Casimir bounds for a Heisenberg magnet on an infinite decorated chain of four sites per cell

Site i has spin sᵢ and spin vector Sᵢ (ħ = 1). H is the sum of h over all shifts of the site numbers by multiples of 4. Enclose the ground-state energy per cell, e₀, for
  (a) h = S₁·S₂ + S₁·S₃ + 3S₂·S₄ + 4S₂·S₆ + 4S₃·S₅ + S₃·S₆ + 4S₃·S₇ + 3S₄·S₈, with all spins 1/2
  (b) h = 4S₁·S₂ + 4S₁·S₃ + 4S₂·S₄ + 4S₂·S₆ + 2S₃·S₅ + 4S₃·S₆ + 4S₃·S₇ + 3S₄·S₈, with all spins 3/2

(a) Giving each term its own lowest eigenvalue, e₀ ≥ −63/4. Larger blocks can do better, and the addition of angular momenta solves some of them. Translates of a term count as the same term.

If the spins of two groups of sites add up to p ≥ q, the scalar product of their spin vectors is at least −q(p + 1). Allowing stars (a site with some of its neighbours), write h as the sum of the left sides in
  2S₅·S₃ ≥ −2·(1/2)·(3/2) = −3/2
  (1/2)S₆·(S₂ + S₁₀) ≥ −(1/2)·(1/2)·2 = −1/2
  (1/2)S₆·(S₂ + S₈ + S₁₀) ≥ −(1/2)·(1/2)·(5/2) = −5/8
  S₆·(S₂ + S₃ + S₅ + S₈ + S₁₀) ≥ −(1/2)·(7/2) = −7/4
  S₇·(S₃ + S₉ + S₁₁) ≥ −(1/2)·(5/2) = −5/4
  S₇·(S₃ + S₅ + S₉ + S₁₁) ≥ −(1/2)·3 = −3/2
  (3/2)S₈·(S₄ + S₆ + S₁₂) ≥ −(3/2)·(1/2)·(5/2) = −15/8
The shared terms add up: 2 + 1 + 1 = 4 for S₃·S₅; (1/2)·2 + (1/2)·2 + 1·2 = 4 for S₂·S₆; 1/2 + 1 + 3/2 = 3 for S₂·S₄; 1·2 + 1·2 = 4 for S₃·S₇; (3/2)·2 = 3 for S₄·S₈. So e₀ ≥ −9.

Over all pairs of a group with total spin S, Σ Sᵢ·Sⱼ = [S(S+1) − Σ sᵢ(sᵢ+1)]/2. Allowing fully connected groups, write h as the sum of the left sides in
  (1/2)S₅·S₃ ≥ −(1/2)·(1/2)·(3/2) = −3/8
  (1/2)S₆·(S₂ + S₁₀) ≥ −1/2
  (3/2)S₆·(S₂ + S₈ + S₁₀) ≥ −15/8
  (3/2)S₇·(S₃ + S₉ + S₁₁) ≥ −15/8
  (3/2)S₈·(S₄ + S₆ + S₁₂) ≥ −15/8
  S₃·S₅ + S₃·S₆ + S₅·S₆ ≥ (3/4 − 3·(3/4))/2 = −3/4
  S₃·S₅ + S₃·S₇ + S₅·S₇ ≥ −3/4
Here 1/2 + 3/2 + 1 + 1 = 4 for S₃·S₅; (1/2)·2 + (3/2)·2 = 4 for S₂·S₆; 3/2 + 3/2 = 3 for S₂·S₄; (3/2)·2 + 1 = 4 for S₃·S₇; (3/2)·2 = 3 for S₄·S₈. So e₀ ≥ −8. Allowing bipartite blocks (two groups with every bond between them) gains nothing.

For an upper bound, take the state, repeated every eight sites, with
  S₂ + S₈ (spin 1) and S₄ + S₆ (spin 1) coupled to spin 0, with scalar product −2
  the singlets S₃·S₅ = S₇·S₉ = −3/4
In a group of sites at its largest spin p, Sᵢ acts as sᵢ/p times the group's spin, and an inner bond gives sᵢsⱼ. A bond between separate factors of the state gives ⟨Sᵢᶻ⟩⟨Sⱼᶻ⟩. Two cells give e₀ ≤ [3·(−1/2) + 4·(−1/2) + 4·(−3/4) + 3·(−1/2) + 3·(−1/2) + 4·(−3/4)]/2 = −25/4 = −6.25.

Hence −8 ≤ e₀ ≤ −6.25, a gap of 28% of the trial energy's depth below the spectrum's mean (at 0). A ring of 12 sites gives −6.494 (uncertified).

(b) Term by term, e₀ ≥ −435/4.

Allowing stars, write h as the sum of the left sides in
  (1/2)S₂·S₄ ≥ −(1/2)·(3/2)·(5/2) = −15/8
  2S₁·(S₂ + S₃) ≥ −2·(3/2)·4 = −12
  2S₆·(S₂ + S₃ + S₅ + S₈ + S₁₀) ≥ −2·(3/2)·(17/2) = −51/2
  2S₇·(S₃ + S₅ + S₉ + S₁₀ + S₁₁) ≥ −51/2
  (3/2)S₈·(S₄ + S₆ + S₁₂) ≥ −(3/2)·(3/2)·(11/2) = −99/8
Here 1/2 + 2 + 3/2 = 4 for S₂·S₄; 2 + 2 = 4 for S₁·S₂, S₁·S₃, S₃·S₆; 2·2 = 4 for S₂·S₆, S₃·S₇; (3/2)·2 = 3 for S₄·S₈. So e₀ ≥ −309/4 = −77.25.

Allowing fully connected groups, write h as the sum of the left sides in
  (7/6)S₁·(S₂ + S₃) ≥ −(7/6)·(3/2)·4 = −7
  (1/2)S₆·(S₃ + S₅ + S₈) ≥ −(1/2)·(3/2)·(11/2) = −33/8
  2S₆·(S₂ + S₃ + S₅ + S₈ + S₁₀) ≥ −51/2
  (7/6)S₇·(S₃ + S₅ + S₁₀ + S₁₁) ≥ −(7/6)·(3/2)·7 = −49/4
  (3/2)S₈·(S₄ + S₆ + S₁₂) ≥ −99/8
  (1/3)[S₃·S₅ + S₃·S₆ + S₅·S₆] ≥ (1/3)(3/4 − 3·(15/4))/2 = −7/4
  (5/3)[S₃·S₅ + S₃·S₇ + S₅·S₇] ≥ (5/3)(3/4 − 3·(15/4))/2 = −35/4
Here 7/6 + 1/2 + 2 + 1/3 = 4 for S₁·S₂; 7/6 + 7/6 + 5/3 = 4 for S₁·S₃; 1/2 + 2 + 7/6 + 1/3 = 4 for S₃·S₆; 1/2 + 2 + 3/2 = 4 for S₂·S₄; 2·2 = 4 for S₂·S₆; (7/6)·2 + 5/3 = 4 for S₃·S₇; (3/2)·2 = 3 for S₄·S₈; 1/3 + 5/3 = 2 for S₃·S₅. So e₀ ≥ −287/4 = −71.75. Allowing bipartite blocks gains nothing.

For an upper bound, take the state, repeated every eight sites, with
  S₁ᶻ = S₄ᶻ = S₆ᶻ = S₇ᶻ = −3/2, S₂ᶻ = S₃ᶻ = S₅ᶻ = S₈ᶻ = 3/2
Two cells give e₀ ≤ [4·(−3/2)·(3/2) + 4·(−3/2)·(3/2) + 4·(3/2)·(−3/2) + 4·(3/2)·(−3/2) + 2·(3/2)·(3/2) + 4·(3/2)·(−3/2) + 4·(3/2)·(−3/2) + 3·(−3/2)·(3/2) + 4·(3/2)·(−3/2) + 4·(3/2)·(−3/2) + 4·(−3/2)·(3/2) + 4·(−3/2)·(3/2) + 2·(−3/2)·(−3/2) + 4·(−3/2)·(3/2) + 4·(−3/2)·(3/2) + 3·(3/2)·(−3/2)]/2 = −225/4 = −56.25.

Hence −71.75 ≤ e₀ ≤ −56.25, a gap of 28% of the trial energy's depth below the spectrum's mean (at 0).